Which operators carry a lower bound: 8 electrons in 7 orbitals of cyclopropylamine with its N–C2 bond stretched to 2.95 Å

Cyclopropylamine (C₃H₇N, SMILES NC1CC1, with its heavy atoms numbered from the left), with its N–C2 bond stretched from 1.43 to 2.95 Å. Bond lengths in Å: C2–C4 1.51; N–H5 1.01. We keep 8 electrons in 7 localized RHF/cc-pVDZ orbitals, and freeze the other 24. Filled in the mean field: 1 = σ(N–H5), 2 = σ(C2–C4), 3 = σ(N–C2), 4 = sp(N). Empty: 5 = σ*(N–C2), 6 = σ*(C2–C4), 7 = σ*(N–H5).

Let a_p and b_p remove an up and a down electron from orbital p, and E_pq = a_p†a_q + b_p†b_q. Then H = Σ h_pq E_pq + ½ Σ (pq|rs) (E_pq E_rs − δ_qr E_ps) is defined by these rounded integrals, with h_pq = h_qp and (pq|rs) = (qp|rs) = (rs|pq). Any others are set to zero. That can drop small repulsion integrals, apart from their mean field, which we add to h. With that and the rounding, this H is only a model of the active space. Energies are in millihartree.
h11 = −3593, h22 = −2507, h33 = −2782, h44 = −3387, h55 = −2618, h66 = −1665, h77 = −2523, h12 = −1, h13 = −50, h14 = −222, h15 = −24, h17 = −461, h23 = −12, h25 = 44, h26 = −174, h34 = −60, h35 = −462, h36 = 65, h37 = −7, h45 = −40, h46 = −24, h47 = −50, h56 = 157, h57 = −4, h67 = −1
(11|11) = 773, (11|22) = 150, (11|33) = 385, (11|44) = 513, (11|55) = 340, (11|66) = 151, (11|77) = 676, (22|22) = 660, (22|33) = 276, (22|44) = 157, (22|55) = 359, (22|66) = 602, (22|77) = 146, (33|33) = 409, (33|44) = 417, (33|55) = 407, (33|66) = 274, (33|77) = 359, (44|44) = 760, (44|55) = 376, (44|66) = 159, (44|77) = 498, (55|55) = 461, (55|66) = 360, (55|77) = 320, (66|66) = 600, (66|77) = 147, (77|77) = 656
(13|13) = 26, (14|14) = 29, (15|15) = 20, (17|17) = 166, (23|23) = 13, (25|25) = 18, (26|26) = 148, (34|34) = 36, (35|35) = 178, (36|36) = 14, (37|37) = 13, (45|45) = 31, (47|47) = 35, (56|56) = 22, (57|57) = 12
(11|14) = 22, (11|17) = 53, (11|25) = −9, (11|26) = 13, (11|34) = −10, (11|35) = 172, (11|36) = −25, (11|37) = 16, (11|45) = −7, (11|46) = 7, (11|47) = 42, (11|56) = −24, (22|13) = 6, (22|15) = 7, (22|17) = 8, (22|23) = −7, (22|25) = 13, (22|26) = 13, (22|34) = 7, (22|35) = −129, (22|36) = 38, (22|45) = 10, (22|56) = 14, (33|13) = 15, (33|14) = 11, (33|15) = 11, (33|17) = 76, (33|23) = 14, (33|25) = −14, (33|26) = 49, (33|34) = 18, (33|35) = 45, (33|36) = −11, (33|45) = 16, (33|56) = −13, (44|14) = 32, (44|15) = −6, (44|17) = 138, (44|25) = −9, (44|26) = 18, (44|35) = 186, (44|36) = −30, (44|37) = −11, (44|46) = 10, (44|47) = −15, (44|56) = −25, (44|57) = −18, (55|13) = 10, (55|14) = 11, (55|15) = 9, (55|17) = 72, (55|23) = 13, (55|25) = −10, (55|26) = 81, (55|34) = 13, (55|35) = −24, (55|36) = −6, (55|45) = 15, (66|13) = 6, (66|15) = 7, (66|17) = 9, (66|23) = −8, (66|25) = 11, (66|34) = 7, (66|35) = −128, (66|36) = 34, (66|45) = 10, (66|56) = 18, (77|13) = −6, (77|14) = 11, (77|15) = −6, (77|17) = 19, (77|25) = −8, (77|26) = 12, (77|34) = −6, (77|35) = 156, (77|36) = −23, (77|37) = 13, (77|46) = 6, (77|47) = 32, (77|56) = −22
(13|15) = 22, (13|17) = 11, (13|34) = 14, (13|37) = 12, (13|45) = 14, (13|57) = 13, (14|17) = 19, (14|35) = 9, (14|47) = 22, (15|34) = 13, (15|37) = 12, (15|45) = 13, (15|57) = 13, (17|35) = 58, (17|36) = −8, (17|37) = −8, (17|47) = −12, (17|56) = −7, (17|57) = −6, (23|25) = −14, (23|26) = 20, (23|35) = −8, (23|56) = −11, (25|26) = −7, (25|36) = −8, (25|56) = 17, (26|35) = −43, (26|36) = −8, (26|56) = 6, (34|45) = 33, (34|47) = −7, (34|57) = 7, (35|36) = −20, (35|56) = −20, (36|56) = −10, (37|57) = 12, (45|47) = −7, (45|57) = 7

E₀ is the lowest energy of this finite-basis H for 8 electrons with total spin 0. ⟨H⟩ is linear in the moments γ_pq = ⟨E_pq⟩ and Γ(pq|rs) = ⟨E_pq E_rs⟩ − δ_qr γ_ps, the spin-free one- and two-electron reduced density matrices (RDMs). As H is real, we can take the state to be real, with γ_pq = γ_qp and Γ(pq|rs) = Γ(rs|pq) = Γ(qp|sr). Minimizing ⟨H⟩ over all values of the moments that meet a chosen set of necessary conditions is a semidefinite program, and gives a lower bound (the variational 2-RDM method, or bootstrap).

Our operators are the excitations E_pq, the triplet excitations M_pq = √6 b_p†a_q, the singlet pairs S_pq = b_q a_p + b_p a_q, the triplet pairs T_pq = √6 a_q a_p, the hole pairs S† and T†, and c_p = √2 a_p and c†. The square roots only clear fractions. Averaging a state over all directions of its spin leaves γ and Γ unchanged, so we always do so, for trial states too. Then γ and Γ determine the averages of our operators' products. Normal ordering gives
⟨E_pq†E_rs⟩ = δ_pr γ_qs + Γ(qp|rs)
⟨M_pq†M_rs⟩ = 3δ_pr γ_qs − Γ(qp|rs) − 2Γ(qs|rp)
⟨S_pq†S_rs⟩ = Γ(pr|qs) + Γ(ps|qr)
⟨T_pq†T_rs⟩ = Γ(pr|qs) − Γ(ps|qr)
For holes, add 2δ_pq w_rs + 2δ_rs w_pq − δ_ps w_rq − δ_rq w_ps to each Γ(pq|rs), where w = δ − γ.

The N-representability conditions that we impose are:
- Sum rules, two for the number of electrons and one for the total spin: Σ γ_pp = 8, Σ_r Γ(pq|rr) = 7γ_pq and Σ_r Γ(pr|rq) = −2γ_pq.
- Box bounds: 0 ≤ γ_pp ≤ 2, 0 ≤ Γ(pp|qq) ≤ 4, and any other γ is within ±1 and Γ within ±2.
- ⟨A†A⟩ ≥ 0 for each single operator A above.
- The square O†O has ⟨O†O⟩ ≥ 0 for every real combination O of the operators in a chosen basis, so that their moment matrix ⟨A†B⟩ is positive semidefinite. It has a block for each type of operator, and the constant 1 counts as type E. Complete blocks give the P (S, T), Q (S†, T†) and G (E, M) conditions.

This H is small enough to diagonalize, so we do that first. To make a trial state, we take the main kets of the exact lowest state, and optimize and round their amplitudes. This trial state, which we don't normalize, gives an upper bound. In its kets, pq creates the singlet pair a_p†b_q† + a_q†b_p†, and pp creates a_p†b_p†.
ψ = 200|11 22 33 44⟩ − 86|11 22 44 55⟩ − 18|11 33 44 66⟩ − 18|22 33 44 77⟩ − 15|11 22 35 44⟩ + 13|11 22 44 56⟩ + 8|11 22 33 45⟩ − 8|11 22 34 55⟩ + 8|11 44 55 66⟩ + 8|22 44 55 77⟩ − 4|11 22 33 55⟩ − 4|11 22 33 77⟩ − 4|11 23 44 56⟩ + 4|13 22 44 57⟩ − 3|11 22 44 57⟩ − 3|14 22 33 77⟩ + 2|11 22 36 44⟩ − 2|11 22 44 66⟩ + 2|11 22 55 77⟩ + 2|11 23 44 55⟩ − 2|11 26 33 44⟩ + 2|11 26 35 44⟩ + 2|11 26 44 55⟩ + 2|11 33 44 56⟩ + 2|11 35 44 66⟩ + 2|14 22 55 77⟩ − 2|15 22 33 44⟩ + 2|33 44 66 77⟩ − |11 22 33 46⟩ + |11 22 34 56⟩ + |11 36 44 55⟩ − |17 22 35 44⟩ + |22 35 44 77⟩ − |22 44 56 77⟩
Its energy is U ≈ −14668.539, and its correlation energy, counted from its first ket, is 117. The orbitals hold 1.98, 1.98, 1.66, 1.99, 0.33, 0.03 and 0.02 electrons, each rounded separately. By the gap we mean U minus the lower bound, and by a gain or loss a rise or fall of the lower bound. We also use E₀ to judge our progress and decide when to stop.

We start with all 211 operators in the basis. The bound is then −14674.81, and the gap is 6.27. Adding the T1 and T2 conditions as well, ⟨O†O + OO†⟩ ≥ 0 for every cubic O, would leave 1.635. The question is which of our operators the bound needs, if we let the gap grow to a limit of about 29. Choices are made before rounding, and ties or very near ties are broken arbitrarily. Gains, losses and computed bounds follow from the rounded gaps, so a very small gain or loss shows as zero. Moments, matrix entries, weights and other diagnostics are each rounded from unrounded values, so they can disagree in the last digits, or show as zero when small. Numbers are computed in floating point unless they are called proved. Proved bounds are rounded outwards, and the windows between them come from the printed numbers, as do percentages. By the minimizer we mean the optimal moments, taken near their analytic centre if they aren't unique.

Leaving aside the smallest blocks:
block | operators | gap without it | gap with no other block
E | 50 | 555 | 88.1
M | 49 | 11.51 | 3209
S | 28 | 8.38 | 6852
S† | 28 | 16.31 | 6071
T | 21 | 6.28 | 13696
T† | 21 | 6.54 | 13305

The dual solution is a certificate: it writes ⟨H⟩ as the bound plus nonnegative terms, such as weighted squares. A term's slack is its value in ψ, so the slacks add up to the gap and show where the bound, or ψ, falls short. In a tight certificate, an operator's square can therefore have a large weight only if the operator nearly annihilates ψ. A certificate's split into squares isn't unique, so squares that we quote in different places can come from different splits.

These are some of the certificate's main squares:
weight | operator | slack
465 | E66 + 0.98 E22 − 0.34 E35 − 2.19 + … | 0.5
390 | E17 − 0.21 E11 − 0.2 E77 + 0.52 + … | 0.5
388 | E26 − 0.11 E36 + 0.1 E55 − 0.21 + … | 0.3
103 | E11 + 0.93 E77 + 0.4 E41 − 1.26 + … | 0.3
101 | M26 − 0.38 M55 − 0.33 M44 − 0.33 M77 + … | 0.4
25 | S33† + 0.42 S55† + 0.24 S17† − 0.16 S25† + … | 0.04
The sum E22 + E66 counts the electrons in σ(C2–C4) and σ*(C2–C4) together, and that number fluctuates much less than its parts: its variance is 0.0078 in ψ, against 0.042 for E66 alone.
The sum E11 + E77 counts the electrons in σ(N–H5) and σ*(N–H5) together, and that number fluctuates much less than its parts: its variance is 0.0027 in ψ, against 0.034 for E11 alone.
Since E26 puts an electron into the nearly full σ(C2–C4), it nearly annihilates ψ, and its square averages to only 0.020 there.

We first remove the whole of blocks T, c and c†, which leaves a gap of 6.28. We then try removing each operator in turn, and drop E44, E72, M12, M16, M21, M22, M24, M27, M46, M64, M67, M72, M76, S12, S15, S16, S24, S27, S37, S46, S47, S57, S67, S12†, S16†, S27†, T12†, T14†, T16†, T23†, T24†, T27† and T67†, which add little. That leaves a gap of 6.42. From here we remove one operator at a time. Removing an operator is like adding an infinite ε to its diagonal entry in the moment matrix. As ε grows, the bound falls at the rate Z, the operator's diagonal entry in the certificate's Gram matrix. But Z shrinks as other operators take over, at first over the range r = −Z/(dZ/dε). So Zr is a rough guide to the loss. It is usually too low, and far too low if the others can't take over fully. One extra solve gives Z and r for every operator, from the interior-point solver's Hessian on the central path at a barrier weight of gap/200. The first time, we try every removal by solving again. After that we try the four with the least Zr, five at random, and those that lost least when last tried. We take the one that loses least, and the tables show it with a random sample of the others that we tried.

Next we remove these, with the gap after each: S13 → 6.42; T56† → 6.43; M61 → 6.43; M13 → 6.44; S67† → 6.45; E64 → 6.46; E61 → 6.47; S45 → 6.48; E24 → 6.50; E21 → 6.51; S36 → 6.53; S17 → 6.54; T25† → 6.56; E76 → 6.58; M54 → 6.61; M42 → 6.63; M51 → 6.65; M43 → 6.67; E12 → 6.70; E27 → 6.73; E42 → 6.76; S14 → 6.79; S24† → 6.84; E16 → 6.89.

With 119 operators left, the gap is 6.89. We try 11 removals, and show 5.
operator | Z | r | Zr | loss
E22 | 417 | 0.025 | 10 | 337
M57 | 1.8 | 0.031 | 0.056 | 0.07
M75 | 0.10 | 0.66 | 0.066 | 0.06
S77† | 0.64 | 0.93 | 0.60 | 1.70
T57† | 0.026 | 2.3 | 0.060 | 0.05
We remove T57†, which puts a triplet pair into σ*(N–C2) and σ*(N–H5).
The new minimizer has γ77 = 0.025 (0.020 in ψ) and γ66 = 0.0289 (0.0262 in ψ). For A = T17†, B = T26†, C = T35† and D = T57†,
⟨A†A⟩ = 6 − 3γ11 − 3γ77 + Γ(11|77) − Γ(17|71) = 0.0014
⟨A†B⟩ = Γ(12|76) − Γ(16|72) = 0.00004, ⟨B†B⟩ = 6 − 3γ22 − 3γ66 + Γ(22|66) − Γ(26|62) = 0.0049
⟨A†C⟩ = Γ(13|75) − Γ(15|73) = −0.0002, ⟨B†C⟩ = Γ(23|65) − Γ(25|63) = 0.0093, ⟨C†C⟩ = 6 − 3γ33 − 3γ55 + Γ(33|55) − Γ(35|53) = 0.027
⟨A†D⟩ = −3γ15 + Γ(15|77) − Γ(17|75) = 0.072, ⟨B†D⟩ = Γ(25|67) − Γ(27|65) = 0.083, ⟨C†D⟩ = 3γ37 + Γ(35|57) − Γ(37|55) = 0.001, ⟨D†D⟩ = 6 − 3γ55 − 3γ77 + Γ(55|77) − Γ(57|75) = 4.94
So O = A + B − 0.3C − 0.03D has ⟨O†O⟩ = −0.0015, against 0.0070 in ψ.

Next we remove these, with the gap after each: T13† → 6.98; M31 → 7.03; M56 → 7.09; S25 → 7.14.

With 114 operators left, the gap is 7.14. We try 13 removals, and show 5.
operator | Z | r | Zr | loss
E25 | 8.7 | 0.028 | 0.24 | 1.29
E53 | 25 | 0.21 | 5.3 | 79.3
M66 | 21 | 0.0053 | 0.11 | 0.09
M75 | 0.092 | 0.68 | 0.063 | 0.06
S34 | 0.11 | 0.72 | 0.079 | 0.06
We remove M75, which moves an electron from σ*(N–C2) to σ*(N–H5) and flips its spin.

Next we remove these, with the gap after each: S34 → 7.26; T46† → 7.35; M14 → 7.43; S26 → 7.48; S23 → 7.53; S56 → 7.56; T15† → 7.64; M23 → 7.71; T26† → 7.77.

With 104 operators left, the gap is 7.77. We try 12 removals, and show 8.
operator | Z | r | Zr | loss
E14 | 26 | 0.023 | 0.60 | 0.60
E46 | 18 | 0.012 | 0.22 | 30.4
E67 | 3.0 | 0.022 | 0.066 | 0.23
M52 | 0.031 | 2.6 | 0.081 | 0.08
M57 | 2.3 | 0.033 | 0.076 | 0.42
M73 | 0.028 | 3.0 | 0.084 | 0.07
S36† | 0.78 | 0.13 | 0.10 | 0.09
S55† | 5.6 | 0.16 | 0.90 | 7.51
We remove M73, which moves an electron from σ(N–C2) to σ*(N–H5) and flips its spin.

Next we remove S36†, which leaves a gap of 7.93.

With 102 operators left, the gap is 7.93. We try 11 removals, and show 7.
operator | Z | r | Zr | loss
M15 | 2.0 | 0.030 | 0.060 | 0.20
M52 | 0.032 | 2.6 | 0.083 | 0.08
M55 | 34 | 0.045 | 1.5 | 2.65
M57 | 2.2 | 0.034 | 0.075 | 0.39
M66 | 23 | 0.0058 | 0.13 | 0.15
S47† | 23 | 0.0072 | 0.17 | 0.09
T37† | 0.31 | 0.37 | 0.11 | 0.15
We remove M52, which moves an electron from σ(C2–C4) to σ*(N–C2) and flips its spin.

Next we remove these, with the gap after each: S47† → 8.11; S37† → 8.17; T45† → 8.21; T34† → 8.26; S44 → 8.35; T47† → 8.45; T17† → 8.47; T37† → 8.50; T36† → 8.53; T35† → 8.53; S46† → 8.67.

With 90 operators left, the gap is 8.67. We try 12 removals, and show 7.
operator | Z | r | Zr | loss
E54 | 0.19 | 0.85 | 0.16 | 0.20
E55 | 125 | 0.066 | 8.3 | 155.3
E74 | 0.40 | 1.4 | 0.56 | 0.78
M15 | 1.9 | 0.037 | 0.070 | 0.19
M35 | 12 | 0.060 | 0.72 | 1.07
M45 | 8.6 | 0.016 | 0.14 | 0.16
M57 | 2.2 | 0.033 | 0.073 | 0.31
We remove M45, which moves an electron from σ*(N–C2) to sp(N) and flips its spin.
The new minimizer has Γ(24|55) = 0.033 (0.002 in ψ; coefficient 0 in ⟨H⟩), γ55 = 0.345, Γ(22|55) = 0.660, Γ(25|52) = −0.330, Γ(25|54) = 0.002, Γ(44|55) = 0.665 and Γ(45|54) = −0.321. For O = M45 + 0.9 M25,
⟨O†O⟩ = [3γ55 − 2Γ(44|55) − Γ(45|54)] + 0.81[3γ55 − 2Γ(22|55) − Γ(25|52)] − 1.8[2Γ(24|55) + Γ(25|54)] = 0.026 + 0.036 − 0.122 = −0.060, against 0.018 in ψ.

Next we remove these, with the gap after each: M37 → 8.99; S23† → 9.16; S26† → 9.31; S25† → 9.47; M15 → 9.52; M32 → 9.67; M63 → 9.88.

With 82 operators left, the gap is 9.88. We try 9 removals.
operator | Z | r | Zr | loss
E25 | 19 | 0.068 | 1.3 | 21.0
E47 | 100 | 0.030 | 3.0 | 11.67
E54 | 0.24 | 1.0 | 0.24 | 0.28
E67 | 3.7 | 0.021 | 0.078 | 0.29
E74 | 0.42 | 1.4 | 0.59 | 0.83
M47 | 7.5 | 0.017 | 0.13 | 0.28
M57 | 2.7 | 0.043 | 0.12 | 0.71
S17† | 20 | 0.0077 | 0.15 | 0.34
S55† | 4.8 | 0.39 | 1.9 | 9.63
We remove E54, which moves an electron from sp(N) to σ*(N–C2).

Next we remove these, with the gap after each: S11 → 10.44; S77 → 10.74.

With 79 operators left, the gap is 10.74. We try 11 removals, and show 6.
operator | Z | r | Zr | loss
E67 | 4.1 | 0.021 | 0.086 | 0.45
M47 | 7.2 | 0.020 | 0.14 | 0.26
M65 | 1.8 | 0.62 | 1.1 | 3.92
M74 | 0.089 | 3.8 | 0.34 | 0.37
S35 | 5.1 | 0.035 | 0.18 | 0.66
S15† | 15 | 0.020 | 0.30 | 0.31
We remove M47, which moves an electron from σ*(N–H5) to sp(N) and flips its spin.
The new minimizer has Γ(24|76) = 0.19 (0.00 in ψ; coefficient 0 in ⟨H⟩), γ66 = 0.03, γ77 = 0.03, Γ(22|66) = 0.02, Γ(26|62) = −0.01, Γ(26|74) = 0.00, Γ(44|77) = 0.04 and Γ(47|74) = −0.02. For O = M47 + 0.9 M26,
⟨O†O⟩ = [3γ77 − 2Γ(44|77) − Γ(47|74)] + 0.81[3γ66 − 2Γ(22|66) − Γ(26|62)] − 1.8[2Γ(24|76) + Γ(26|74)] = 0.03 + 0.05 − 0.68 = −0.60, against 0.045 in ψ.

With 78 operators left, the gap is 11.00. We try 13 removals, and show 7.
operator | Z | r | Zr | loss
E63 | 1.0 | 1.5 | 1.5 | 3.29
M34 | 0.55 | 0.73 | 0.40 | 1.21
M57 | 3.6 | 0.037 | 0.13 | 0.69
M74 | 0.078 | 4.1 | 0.32 | 0.33
S55 | 2.7 | 0.056 | 0.15 | 0.71
S17† | 21 | 0.0085 | 0.18 | 0.31
S44† | 72 | 0.10 | 7.2 | 73.3
We remove S17†, which puts a singlet pair into σ(N–H5) and σ*(N–H5). That makes E11 matter more: its loss rises from 41.2 to 128.2.
The new minimizer has Γ(44|44) = 1.964 (1.987 in ψ) and Γ(14|74) = −0.005 (0.000 in ψ; coefficient 44 in ⟨H⟩, counting every term with this moment). For A = S17†, B = S44†, C = S33† and D = S57†,
⟨A†A⟩ = 2 − γ11 − γ77 + Γ(11|77) + Γ(17|71) = 0.003
⟨A†B⟩ = 2Γ(14|74) = −0.0104, ⟨B†B⟩ = 4 − 4γ44 + 2Γ(44|44) = 0.014
⟨A†C⟩ = 2Γ(13|73) = 0.009, ⟨B†C⟩ = 2Γ(34|34) = 0.055, ⟨C†C⟩ = 4 − 4γ33 + 2Γ(33|33) = 0.64
⟨A†D⟩ = −γ15 + Γ(15|77) + Γ(17|75) = 0.040, ⟨B†D⟩ = 2Γ(45|47) = 0.075, ⟨C†D⟩ = 2Γ(35|37) = −0.07, ⟨D†D⟩ = 2 − γ55 − γ77 + Γ(55|77) + Γ(57|75) = 1.64
So O = A + 0.9B − 0.1C − 0.1D has ⟨O†O⟩ = −0.016, against 0.018 in ψ.

Next we remove M74, which leaves a gap of 11.62.

With 76 operators left, the gap is 11.62. We try 14 removals, and show 9.
operator | Z | r | Zr | loss
E13 | 32 | 0.035 | 1.1 | 26.1
E32 | 3.0 | 0.35 | 1.1 | 7.32
E34 | 1.9 | 0.27 | 0.51 | 2.21
E43 | 25 | 0.042 | 1.1 | 12.06
E67 | 4.0 | 0.021 | 0.084 | 0.49
M41 | 3.8 | 0.12 | 0.46 | 1.09
M57 | 4.1 | 0.038 | 0.16 | 0.70
S22 | 0.30 | 0.81 | 0.24 | 0.39
S15† | 13 | 0.023 | 0.30 | 0.38
We remove S15†, which puts a singlet pair into σ(N–H5) and σ*(N–C2).
The new minimizer has Γ(11|45) = 0.20 (0.12 in ψ; coefficient −14 in ⟨H⟩). For A = S14†, B = S15† and C = S35†,
⟨A†A⟩ = 2 − γ11 − γ44 + Γ(11|44) + Γ(14|41) = 0.008
⟨A†B⟩ = −γ45 + Γ(11|45) + Γ(14|51) = 0.012, ⟨B†B⟩ = 2 − γ11 − γ55 + Γ(11|55) + Γ(15|51) = 0.010
⟨A†C⟩ = Γ(13|45) + Γ(15|43) = −0.012, ⟨B†C⟩ = −γ13 + Γ(13|55) + Γ(15|53) = 0.011, ⟨C†C⟩ = 2 − γ33 − γ55 + Γ(33|55) + Γ(35|53) = 0.027
So O = A − 0.9B + 0.6C has ⟨O†O⟩ = −0.022, against 0.021 in ψ.

Next we remove these, with the gap after each: S22 → 12.41; S45† → 12.80; M36 → 13.21.

With 72 operators left, the gap is 13.21. We try 9 removals, and show 8.
operator | Z | r | Zr | loss
E36 | 60 | 0.041 | 2.5 | 58.4
E51 | 0.24 | 1.3 | 0.31 | 0.50
E67 | 5.5 | 0.026 | 0.14 | 0.33
E77 | 216 | 0.13 | 28 | 392
M33 | 23 | 0.037 | 0.85 | 1.92
M57 | 5.8 | 0.039 | 0.23 | 1.01
M66 | 13 | 0.011 | 0.14 | 0.45
S33 | 0.73 | 0.52 | 0.38 | 0.59
We remove E67, which moves an electron from σ*(N–H5) to σ*(C2–C4).
The new minimizer has Γ(57|67) = −0.93 (0.00 in ψ; coefficient 0 in ⟨H⟩), γ55 = 0.36, γ77 = 0.03, Γ(57|75) = −0.01 and Γ(67|76) = −0.01. For O = E67 + 0.8 E75,
⟨O†O⟩ = [γ77 + Γ(67|76)] + 0.64[γ55 + Γ(57|75)] + 1.6Γ(57|67) = 0.02 + 0.22 − 1.49 = −1.25, against 0.23 in ψ.

Next we remove these, with the gap after each: S56† → 13.82; E51 → 14.33.

With 69 operators left, the gap is 14.33. We try 14 removals, and show 7.
operator | Z | r | Zr | loss
E52 | 0.73 | 2.1 | 1.5 | 3.44
M17 | 76 | 0.050 | 3.8 | 3.15
M53 | 1.7 | 0.78 | 1.3 | 2.93
M66 | 14 | 0.013 | 0.18 | 0.59
S35 | 8.2 | 0.069 | 0.57 | 0.79
S55 | 5.0 | 0.10 | 0.50 | 0.92
S13† | 39 | 0.028 | 1.1 | 0.73
We remove M66, which flips the spin in σ*(C2–C4).
The new minimizer has Γ(11|66) = 0.031 (0.052 in ψ) and Γ(66|66) = 0.023 (0.016 in ψ). For A = M66, B = M11 and C = M65,
⟨A†A⟩ = 3γ66 − 3Γ(66|66) = 0.017
⟨A†B⟩ = −Γ(11|66) − 2Γ(16|61) = 0.028, ⟨B†B⟩ = 3γ11 − 3Γ(11|11) = 0.01
⟨A†C⟩ = 3γ56 − 3Γ(56|66) = −0.19, ⟨B†C⟩ = −Γ(11|56) − 2Γ(15|61) = 0.06, ⟨C†C⟩ = 3γ55 − 2Γ(55|66) − Γ(56|65) = 1.04
So O = A − 0.7B + 0.2C has ⟨O†O⟩ = −0.069, against 0.014 in ψ.

Next we remove these, with the gap after each: S33 → 15.57; S55 → 15.87.

With 66 operators left, the gap is 15.87. We try 10 removals, and show 5.
operator | Z | r | Zr | loss
E52 | 0.68 | 2.4 | 1.6 | 3.41
M57 | 7.7 | 0.047 | 0.36 | 0.97
S35 | 2.5 | 0.13 | 0.33 | 0.18
S66 | 6.1 | 0.056 | 0.34 | 0.18
S14† | 43 | 0.043 | 1.8 | 55.4
We remove S35, which takes a singlet pair from σ(N–C2) and σ*(N–C2).
The new minimizer has Γ(36|56) = 0.049 (0.00 in ψ; coefficient −20 in ⟨H⟩), Γ(33|55) = 0.09, Γ(35|53) = −0.02 and Γ(66|66) = 0.018. For O = S66 − 0.9 S35,
⟨O†O⟩ = 2Γ(66|66) + 0.81[Γ(33|55) + Γ(35|53)] − 3.6Γ(36|56) = 0.036 + 0.057 − 0.176 = −0.083, against 0.052 in ψ.

Next we remove these, with the gap after each: S66 → 16.05; S13† → 16.85; M25 → 17.66.

With 62 operators left, the gap is 17.66. We try 10 removals, and show 8.
operator | Z | r | Zr | loss
E23 | 32 | 0.051 | 1.6 | 34.4
E25 | 28 | 0.093 | 2.6 | 40.2
E43 | 31 | 0.10 | 3.1 | 17.8
E46 | 34 | 0.052 | 1.8 | 104.3
M34 | 0.57 | 1.1 | 0.63 | 1.35
M41 | 3.7 | 0.22 | 0.81 | 2.75
S34† | 26 | 0.060 | 1.6 | 0.80
S57† | 0.34 | 2.0 | 0.68 | 1.25
We remove S34†, which puts a singlet pair into σ(N–C2) and sp(N).
The new minimizer has Γ(33|45) = 0.23 (0.12 in ψ; coefficient 32 in ⟨H⟩) and Γ(33|44) = 3.24 (3.32 in ψ). For A = S34† and B = S35†,
⟨A†A⟩ = 2 − γ33 − γ44 + Γ(33|44) + Γ(34|43) = 0
⟨A†B⟩ = −γ45 + Γ(33|45) + Γ(34|53) = 0.076, ⟨B†B⟩ = 2 − γ33 − γ55 + Γ(33|55) + Γ(35|53) = 0.05
So O = A − 0.7B has ⟨O†O⟩ = −0.082, against 0.0067 in ψ.

With 61 operators left, the gap is 18.46. We try 9 removals, and show 8.
operator | Z | r | Zr | loss
E17 | 341 | 0.13 | 44 | 111.9
E31 | 3.1 | 0.28 | 0.87 | 6.02
E53 | 35 | 2.7 | 95 | 156.6
E62 | 5.7 | 1.9 | 11 | 13.0
M34 | 0.58 | 1.1 | 0.64 | 2.02
M57 | 9.0 | 0.071 | 0.64 | 1.22
S57† | 0.30 | 1.7 | 0.51 | 1.06
S66† | 0.71 | 1.3 | 0.92 | 1.23
We remove S57†, which puts a singlet pair into σ*(N–C2) and σ*(N–H5).
The new minimizer has Γ(45|47) = 0.24 (0.00 in ψ; coefficient −14 in ⟨H⟩), Γ(44|44) = 1.931 (1.99 in ψ), γ44 = 1.961, γ55 = 0.38, γ77 = 0.03, Γ(55|77) = 0.04 and Γ(57|75) = −0.01. For O = S44† − 0.3 S57†,
⟨O†O⟩ = [4 − 4γ44 + 2Γ(44|44)] + 0.09[2 − γ55 − γ77 + Γ(55|77) + Γ(57|75)] − 1.2Γ(45|47) = 0.018 + 0.146 − 0.288 = −0.124, against 0.15 in ψ.

Next we remove these, with the gap after each: S66† → 20.73; M57 → 22.21; S22† → 24.52.

With 57 operators left, the gap is 24.52. We try 10 removals, and show 6.
operator | Z | r | Zr | loss
E31 | 2.2 | 0.31 | 0.68 | 6.0
E34 | 2.4 | 0.42 | 1.0 | 2.69
E41 | 29 | 0.12 | 3.5 | 3.23
E56 | 66 | 0.16 | 11 | 77.3
M53 | 1.9 | 1.7 | 3.2 | 5.8
S33† | 7.3 | 0.16 | 1.2 | 8.1
We remove E34, which moves an electron from sp(N) to σ(N–C2).
The new minimizer has Γ(34|74) = 0.129 (0.00 in ψ; coefficient −14 in ⟨H⟩), γ44 = 1.93, γ77 = 0.035, Γ(14|41) = −1.91, Γ(14|43) = 0.03, Γ(14|74) = −0.009, Γ(34|43) = −1.57 and Γ(47|74) = −0.018. For O = E47 + 0.4 E14 − 0.4 E34,
⟨O†O⟩ = [γ77 + Γ(47|74)] + 0.16[γ44 + Γ(14|41)] + 0.16[γ44 + Γ(34|43)] + 0.8Γ(14|74) − 0.8Γ(34|74) − 0.32Γ(14|43) = 0.017 + 0.003 + 0.058 − 0.007 − 0.103 − 0.010 = −0.042, against 0.058 in ψ.

Every removal that we try now would take the gap past our limit, so we stop. A check of all the removals shows that the cheapest, of M35, would raise it to 29.90. We end with these 56 operators, for which the bound is −14695.75 and the gap is 27.21:
Block E: all but E12, E16, E21, E24, E27, E34, E42, E44, E51, E54, E61, E64, E67, E72 and E76
Block M: M11, M17, M26, M33, M34, M35, M41, M44, M53, M55, M62, M65, M71, M77
Block S†: S11†, S14†, S33†, S35†, S44†, S55†, S77†

Losses don't add. Two operators that can stand in for each other lose more together than the sum, and two that need each other lose less. We try a random 40 of the 1011 pairs that share an orbital or a block. These are the three that lose most relative to the sum, the two that lose least, and three more at random:
A | B | without A | without B | without both
E13 | M33 | 51.0 | 7.4 | 111.9
E14 | E57 | 21.1 | 155.7 | 178.5
E37 | E73 | 93.4 | 3.7 | 329
E47 | E71 | 114.4 | 13.1 | 145.9
E53 | E62 | 159.0 | 13.5 | 262.9
M33 | M77 | 7.4 | 10.2 | 15.2
M34 | M44 | 3.4 | 12.1 | 12.9
M53 | M71 | 5.8 | 3.8 | 8.5

The sum-of-squares certificate for the conditions that we chose, rounded to rational numbers and verified in exact arithmetic, proves E₀ ≥ −14695.76. These are some of its main squares:
weight | operator | slack
580 | E66 + 0.99 E22 + 0.38 E55 − 2.71 + … | 1.6
402 | E26 + 0.16 E55 − 0.13 E35 − 0.25 + … | 1.0
366 | E17 − 0.21 E77 − 0.16 E11 + 0.44 + … | 1.5
243 | E11 + 0.98 E77 + 0.3 E41 − 2.25 + … | 0.7
109 | M17 − 0.11 M71 + 0.07 M77 − 0.05 M44 + … | 0.6
30 | M11 + 0.57 M44 − 0.56 M35 + 0.48 M33 + … | 0.5
The sum E22 + E66 counts the electrons in σ(C2–C4) and σ*(C2–C4) together, and that number fluctuates much less than its parts: its variance is 0.0078 in ψ, against 0.035 for E22 alone.

With the trial state, we have proved −14695.76 ≤ E₀ ≤ −14668.53, a window of 27.23, or 23% of ψ's correlation energy. Our earlier diagonalization gave E₀ ≈ −14670.11, so the lower bound is off by 25.65 and the upper by 1.58.